Grand potential of free fermions on a two-dimensional net with coordination 3 and 4 at T = 1/2

The infinite net has sites A, B, C and D in each cell (r₁,r₂). The bonds are A–B, A–C, A–D(0,−1), B–C(−1,0), B–D, B–D(−1,−1), C–D and their translates, where a bare letter means cell 0. Spinless fermions hop with the one-particle matrix h, whose elements are −1 on every bond, with site energies −1 measured from the chemical potential. With Boltzmann's constant 1, bound W = −1/2 − T ln 2 − Ω, where Ω is the grand potential per site.

Bounds are rounded outwards (lower ones down, upper ones up), and the gaps between them come from the printed numbers.

Over h's eigenvalues ε, Ω = ⟨ε⟩/2 − T⟨ln 2cosh(ε/2T)⟩. So W is the mean of g(x) = (1/2) ln cosh(√x) over the spectrum of x = h². As a sum of T ln(1 + x/ν²) over Matsubara frequencies ν, g has derivatives of alternating sign. The largest absolute row sum of h is 5, so x ≤ 25.

Summing the squares in a row of hᵏ gives the diagonal of h²ᵏ.
At A and C, h²: 4×1² = 4; h⁴: 4² + 5×2² + 4×1² = 40; h⁶: 4×10² + 2×6² + 4×3² + 7×2² + 4×1² = 540; h⁸: 40² + 3×32² + 2×30² + 2×18² + 2×16² + 7×8² + 8×4² + 4×3² + 2×2² + 6×1² = 8258.
At B and D, h²: 5×1² = 5; h⁴: 5² + 6×2² + 6×1² = 55; h⁶: 13² + 2×11² + 2×10² + 2×6² + 8×3² + 4×2² + 6×1² = 777; h⁸: 55² + 2×36² + 2×32² + 2×30² + 2×19² + 4×18² + 2×12² + 4×8² + 10×4² + 4×3² + 2×2² + 6×1² = 12237.

For k = 0, 1, …, the moments mₖ = ⟨xᵏ⟩ begin 1, 9/2, 95/2, 1317/2, 20495/2, 339919/2, 5875181/2, 104536497/2. The means of (25 − x)xᵏ begin 41/2, 65, 529, 6215, 86228, 1311397.

A Gauss, Radau or Lobatto rule replaces the spectrum by a few weighted nodes with the same moments up to order K, fixing none, one or both ends of x's range as nodes. The others are the roots of a polynomial that is orthogonal under the weight which vanishes at those ends. The rule integrates a Hermite interpolant of g, whose remainder has one sign, so rules with a node at 0 give lower bounds and the others upper bounds.
K = 1: Lobatto gives (41/50) g(0) + (9/50) g(25), so W ≥ 0.387.
   Gauss gives g(9/2), so W ≤ 0.722.
K = 2: Radau gives (109/190) g(0) + (81/190) g(95/9), so W ≥ 0.545.
   Radau gives 0.9391 g(130/41) + (109/1790) g(25) ≈ 0.524 + 0.131, so W ≤ 0.655.
K = 3: Lobatto gives 0.5005 g(0) + 0.4737 g(529/65) + 0.02580 g(25) ≈ 0 + 0.5123 + 0.0556, so W ≥ 0.567.
   Gauss, from the roots of 109x² − 1779x + 2828, gives 0.7871 g(1.785) + 0.2129 g(14.54) ≈ 0.2793 + 0.3322, so W ≤ 0.612.
K = 4: Radau, from the roots of 707x² − 14835x + 53134, gives 0.3756 g(0) + 0.48569 g(4.5824) + 0.1387 g(16.40) ≈ 0 + 0.3549 + 0.2328, so W ≥ 0.587.
   Radau, from the roots of 4413x² − 62015x + 82756, gives 0.7399 g(1.493) + 0.2498 g(12.56) + 0.01031 g(25) ≈ 0.2264 + 0.3562 + 0.0222, so W ≤ 0.605.
K = 5: Lobatto, from the roots of 124134x² − 2317085x + 6988387, gives 0.3338 g(0) + 0.49211 g(3.7825) + 0.169394 g(14.8835) + 0.004696 g(25) ≈ 0 + 0.31297 + 0.26808 + 0.01011, so W ≥ 0.5911.
   Gauss, from the roots of 79836x³ − 2157521x² + 13872003x − 12513772, gives 0.642906 g(1.0745) + 0.265459 g(8.2340) + 0.0916352 g(17.716) ≈ 0.1485 + 0.2893 + 0.1611, so W ≤ 0.5989.

Gaps are relative to the last row's midpoint, W ≈ 0.596, and some odd K are skipped.
K | W ≥ | W ≤ | gap/W
6 | 0.5944 | 0.5978 | 0.57%
7 | 0.5949 | 0.5965 | 0.27%
8 | 0.59546 | 0.59615 | 0.12%
10 | 0.59570 | 0.59585 | 0.025%
12 | 0.595749 | 0.595783 | 0.0057%
14 | 0.5957586 | 0.5957658 | 0.0012%
16 | 0.5957609 | 0.5957626 | 0.00029%
18 | 0.59576141 | 0.59576180 | 6.5×10⁻⁵%
These rules and 20 exact moments took 0.2 s. The high-temperature series begins 9/8 − 95/48 + 439/60 − 69683/2016 ≈ −28.10, with growing terms. At K = 8, knowing only x ≤ 50 gives W ≤ 0.59629, and having no ceiling W ≤ 0.59641, which multiply the gap by 1.2 and 1.4.

Now reverse the hopping's sign on the A–B bonds.
At A and C, h²: 4×1² = 4; h⁴: 4² + 4×2² + 4×1² = 36; h⁶: 2×10² + 2×8² + 6² + 4×3² + 3×2² + 4×1² = 416.
At B and D, h²: 5×1² = 5; h⁴: 5² + 5×2² + 6×1² = 51; h⁶: 13² + 11² + 10² + 9² + 8² + 6² + 6×3² + 2² + 8×1² = 637.
The moments become 1, 9/2, 87/2, 1053/2, 13839/2, 188219/2, …, first differing at m₂. With the same K for both models, it takes K = 5 to prove that this lowers Ω, by W ≥ 0.6024 against the old bound, W ≤ 0.5989.